Beyond T2 with three-electron density matrices: formyl chloride (CHOCl) with C–O at 1.7 Å, (6e, 6o)

The model geometry is planar Cs, with these bond lengths in Å: C–Cl 1.77; C–O 1.18; C–H 1.11. Angles: O–C–Cl 124°, H–C–Cl 110°. From there C–O is set to 1.7 Å, the pieces moving rigidly. H is the Coulomb Hamiltonian of 6 electrons in the 6 natural orbitals of a ¹A′ CASSCF/cc-pVDZ solution, with 13 inner orbitals (11 a′, 2 a″) kept full. This finite model is defined by its integrals in double precision, and its lower bounds say nothing about the continuum.

Orbitals (Cs labels; main atomic weights):
1 (a′): σ(C–H); H 1s 41%, C 2p 31%
2 (a′): σ(C–O); O 2p 57%, C 2p 29%
3 (a″): π(C–O); O 2p 63%, C 2p 36%
4 (a″): π*(C–O); C 2p 58%, O 2p 37%
5 (a′): σ*(C–O); O 2p 41%, C 2p 29%
6 (a′): σ*(C–H); H 1s 55%, C 2p 28%

The determinant Φ with occupations |222000⟩ lies at −572.5791 hartree. E is H's lowest singlet eigenvalue, in millihartree (mEh) from there, and −E will be called the correlation energy. How much of the gap that the two-electron conditions leave do the four three-electron conditions close, and which of them matter?

Energy bounds are rounded outwards (lower ones down, upper ones up). The gaps and percentages that follow come from the printed numbers, except the last sentence's shares, which are rounded to add up to 100%.

⟨H⟩ is linear in the one- and two-electron density matrices (the moments), so its minimum under conditions that every state obeys is a lower bound, here certified in interval arithmetic. The minimizing moments are called the optimum. With annihilators a, occupations n = a†a and their total N, ⟨B†B⟩ ≥ 0 for any linear combination B of monomials aa (D), a†a† (Q) or a†a (G). For aaa (T1) or a†aa (T2), the three-electron terms cancel in ⟨B†B + BB†⟩ ≥ 0. The moments are spin-invariant, and obey the sum rules ⟨X(N − 6)⟩ = ⟨XS_z⟩ = 0 for X = 1 or a†a.

Full CI (95 ¹A′ functions) gives a state Ψ with the leading weights |222000⟩ 0.822, |220200⟩ 0.095, |211110⟩ 0.036, |202020⟩ 0.021, |200220⟩ 0.0088, |022002⟩ 0.0059. Ψ proves E ≤ −181.7390 and is numerically exact, so a lower bound's gap to that is its own slack. With two-electron moments alone:
conditions | E ≥ | gap | gap over −E | seconds
DQG | −196.25 | 14.511 | 8.0% | 0.1
DQG+T1 | −186.99 | 5.251 | 2.9% | 0.1
DQG+T1+T2 | −183.472 | 1.733 | 0.95% | 0.7

T1 and T2 each ask only that a sum of two squares be positive. With three-electron moments as further unknowns, each square can be held positive alone: ⟨B†B⟩ ≥ 0 for B of type aaa (D3) and a†a†a† (Q3), which add up to T1, and a†aa (E3) and a†a†a (F3), which add up to T2. The sum rules, now also with X = a†a†aa, tie the 20 electron triples to the 15 pairs. The unknowns grow from 204 to 1,579, and the new conditions are matrices of these sizes, by spatial symmetry.
operators | a′ | a″
D3, Q3, spin 1/2 | 36 | 34
D3, Q3, spin 3/2 | 8 | 12
E3, F3, spin 1/2 | 112 | 104
E3, F3, spin 3/2 | 44 | 46

Each line below adds some of them to DQG+T1+T2. An eigenvalue is the least value of a condition's mean square over B with coefficients of norm 1, and the last column has those below −10⁻⁵ of the conditions left out, at the optimum found. That optimum is uncertified. Its three-electron moments do not enter ⟨H⟩ and need not be unique, so one violated inequality can sometimes be mended at no cost, even where the whole condition cannot.
added | E ≥ | gap over −E | share of the DQG+T1+T2 gap closed | seconds | eigenvalues
D3 and Q3 | −183.471 | 0.95% | 0.1% | 4.9 | E3 −0.0075, F3 −0.0079
E3 | −181.8496 | 0.061% | 94% | 5.6 | D3 −0.00002, Q3 −0.00035, F3 −0.00048
F3 | −181.8303 | 0.050% | 95% | 5.8 | D3 −0.00031, Q3 −0.00003, E3 −0.00044
E3 and F3 | −181.7693 | 0.017% | 98% | 6.7 | Q3 −0.00001
all four | −181.7662 | 0.015% | 98% | 6.8 | –

With D3 and Q3, the optimum violates F3, for example on orbitals 1 [σ(C–H)], 4 [π*(C–O)], 5 [σ*(C–O)] and 6 [σ*(C–H)]. Take B₁ = a†₄↑a†₆↑a₁↓, B₂ = a†₁↑a†₅↑a₄↓ and B₃ = a†₁↑a†₄↑a₅↓.
rounded mean of | Ψ | optimum
B₁†B₁ = n₁↓(1−n₄↑)(1−n₆↑) = n₁↓ − n₁↓n₄↑ − n₁↓n₆↑ + n₁↓n₄↑n₆↑ | 0.86269 | 0.86408
B₂†B₂ = (1−n₁↑)n₄↓(1−n₅↑) | 0.00161 | 0.00135
B₃†B₃ = (1−n₁↑)(1−n₄↑)n₅↓ | 0.00089 | 0.00051
B₁†B₂ = a†₁↓a₆↑a₄↑a†₁↑a†₅↑a₄↓ = a†₁↑a†₁↓a†₅↑a₆↑a₄↓a₄↑ | −0.00026 | −0.00158
B₁†B₃ = −(1−n₄↑)a†₁↑a†₁↓a₆↑a₅↓ | −0.01807 | −0.01798
B₂†B₃ = −(1−n₁↑)a†₄↑a†₄↓a₅↓a₅↑ | −0.00030 | −0.00088
For B = B₁ + 15B₂ + 28B₃, the last column gives ⟨B†B⟩ = 0.86408 + 225×0.00135 + 784×0.00051 − 30×0.00158 − 56×0.01798 − 840×0.00088 = −0.22581, against 0.65098 in Ψ. T2 lets this pass, because the optimum's ⟨BB†⟩ is about 74, which makes up for it. Imposing this 3×3 block alone gains next to nothing.

The optima can be compared with Ψ. In this selection, n with no arrow counts both spins, and S is an orbital's spin.
rounded mean of | Ψ | all four | DQG+T1+T2 | DQG
n₁ | 1.979 | 1.979 | 1.978 | 1.973
n₂ | 1.896 | 1.896 | 1.890 | 1.885
n₃ | 1.745 | 1.745 | 1.749 | 1.739
n₄ | 0.255 | 0.255 | 0.252 | 0.259
n₅ | 0.105 | 0.105 | 0.111 | 0.119
n₆ | 0.020 | 0.020 | 0.020 | 0.025
a†₄↑a†₄↓a₃↓a₃↑ | −0.296 | −0.296 | −0.292 | −0.298
a†₅↑a†₅↓a₂↓a₂↑ | −0.164 | −0.164 | −0.169 | −0.176
a†₆↑a†₆↓a₁↓a₁↑ | −0.084 | −0.084 | −0.084 | −0.095
S₄·S₅ | −0.023 | −0.023 | −0.024 | −0.026
S₂·S₃ | −0.023 | −0.023 | −0.024 | −0.029

So −181.7662 ≤ E ≤ −181.7390. The three-electron conditions divide the gap by about 1.733/0.0272 = 64, for 9.7 times the run time. What is left is the sum of the certificate's squares in Ψ. In the one found, before rounding, F3 holds 47%, E3 holds 46%, Q3 holds 6% and the others 1%.